Spin-polarized electrons in the n = 2 Landau level at ν = 1/2 with finite-thickness Coulomb repulsion: bounds in the thermodynamic limit

Spin-polarized electrons are restricted to the n = 2 Landau level of the infinite plane, at filling ν = 1/2. In units of the magnetic length ℓ and e²/ℓ, the potential's Fourier transform is 2πf(q)/q with f = (8 + (9/2) q + (3/4) q²)/[8(1 + (1/2) q)³], the level's form factor is F(q) exp(−q²/4) with F = 1 − q² + (1/8) q⁴, and a uniform background cancels the q = 0 term. Bound e, the least energy per particle of a translation-invariant state.

Bounds are rounded outwards (lower ones down, upper ones up). Gaps come from the printed numbers.

A full level has the exchange energy −X, with X = ½∫ f F² exp(−q²/2) dq ≈ 0.23864 (rounded up), and uniform Hartree–Fock has e₀ = −νX ≈ −0.1193. Fourier components b_G of the local filling add Σ b_G² U(G)/(2ν), where U is the direct minus the exchange potential. These periodic states (the crystals are triangular), averaged over translations, bound e from above. Each shows its first shells with |b_G| > 0.002, with U at the unrounded G, and r collects the other shells and the rounding.
Stripes of wave number 1, G ≈ 1.00, 3.00, 5.00: e₀ + 1·[2·0.318²·(−0.391) + 2·0.106²·(−0.304) + 2·0.064²·(−0.216) + r] ≤ −0.2082, with r ≈ −0.0013.
Electron crystal, G ≈ 1.90, 3.30, 5.04: e₀ + 1·[6·0.199²·(−0.328) + 6·0.043²·(−0.293) + 12·0.005²·(−0.214) + r] ≤ −0.200, with r ≈ −0.0003.
Two-electron bubbles, G ≈ 1.35, 2.33, 2.69: e₀ + 1·[6·0.173²·(−0.358) + 6·0.045²·(−0.327) + 6·0.068²·(−0.316) + r] ≤ −0.204, with r ≈ −0.0086.
Three-electron bubbles, G ≈ 1.10, 1.90, 2.20: e₀ + 1·[6·0.169²·(−0.389) + 6·0.053²·(−0.328) + 6·0.066²·(−0.329) + r] ≤ −0.2094, with r ≈ −0.0094.

The pair projector on relative angular momentum m has the Fourier transform 4π L_m(q²) exp(−q²/2), with Laguerre's L_m. A positive-definite interaction costs at least its Hartree energy less its self-energy, which for that projector is ν − (−1)^m per particle. Pairs with even m don't occur, so their energies can be changed freely, and the others can be lowered. So add any pair energies w_m with w_m ≤ 0 for odd m and P(q) = f F² + 2q Σ w_m L_m(q²) ≥ 0 for q ≥ 0. Then e ≥ −X − (1/2) Σ_even w_m + (3/2) Σ_odd w_m.
With w₀, …, w₆ = −0.009, 0, −0.006, 0, −0.009, −0.001, 0.001, Σ w_m L_m(x) = −0.024 + 0.047 x − 0.055 x²/2! + 0.026 x³/3! + 0.001 x⁴/4! − 0.005 x⁵/5! + 0.001 x⁶/6!, at x = q². An exact root count shows P ≥ 0, with local minima of 0.00060 at q ≈ 1.08, 0.037 at q ≈ 2.59 and 0.54 at q ≈ 3.84. So e ≥ −0.23864 + (−1/2)·(−0.023) + (3/2)·(−0.001) ≥ −0.2287.

The table gives the best such bound, with w_m to six places, as more m are used, so its rows are separate certificates that can beat the more coarsely rounded working above. It also describes the dual optimum (uncertified): the rings where P = 0, which carry all its structure factor, and its pairs per particle in each channel, which would be 1 without correlations.
m ≤ | e ≥ | gap | first rings, q | pairs, m = 1, 3, … | time
0 | −0.2387 | 33% | – | – | 20 ms
2 | −0.2387 | 33% | – | – | 60 ms
4 | −0.2387 | 33% | – | – | 50 ms
6 | −0.2279 | 21% | 1.08, 2.64, 4.03 | 1.07, 0.41, 0 | 0.2 s
8 | −0.2279 | 21% | 1.08, 2.64, 4.04 | 1.07, 0.41, 0, 3.02 | 0.2 s
12 | −0.2278 | 20% | 1.08, 2.61, 3.99 | 1.05, 0.44, 0, 2.73 | 0.1 s
20 | −0.2278 | 20% | 1.08, 2.61, 3.96 | 1.06, 0.44, 0, 2.71 | 0.3 s
32 | −0.2277 | 20% | 1.08, 2.60, 3.92 | 1.06, 0.45, 0, 2.62 | 0.6 s
So −0.2277 ≤ e ≤ −0.2094, with the lower bound from the row m ≤ 32, whose own certificate isn't printed. Gaps are shares of e₀ − (−0.2094) = 0.0901, and include the trial state's error.

Other fillings, with m ≤ 20:
ν | e ≥ | e ≤ | best state tried
1/6 | −0.2056 | −0.1928 | electron crystal
1/4 | −0.2139 | −0.1975 | two-electron bubbles
1/3 | −0.2203 | −0.2032 | two-electron bubbles
2/5 | −0.2246 | −0.2056 | three-electron bubbles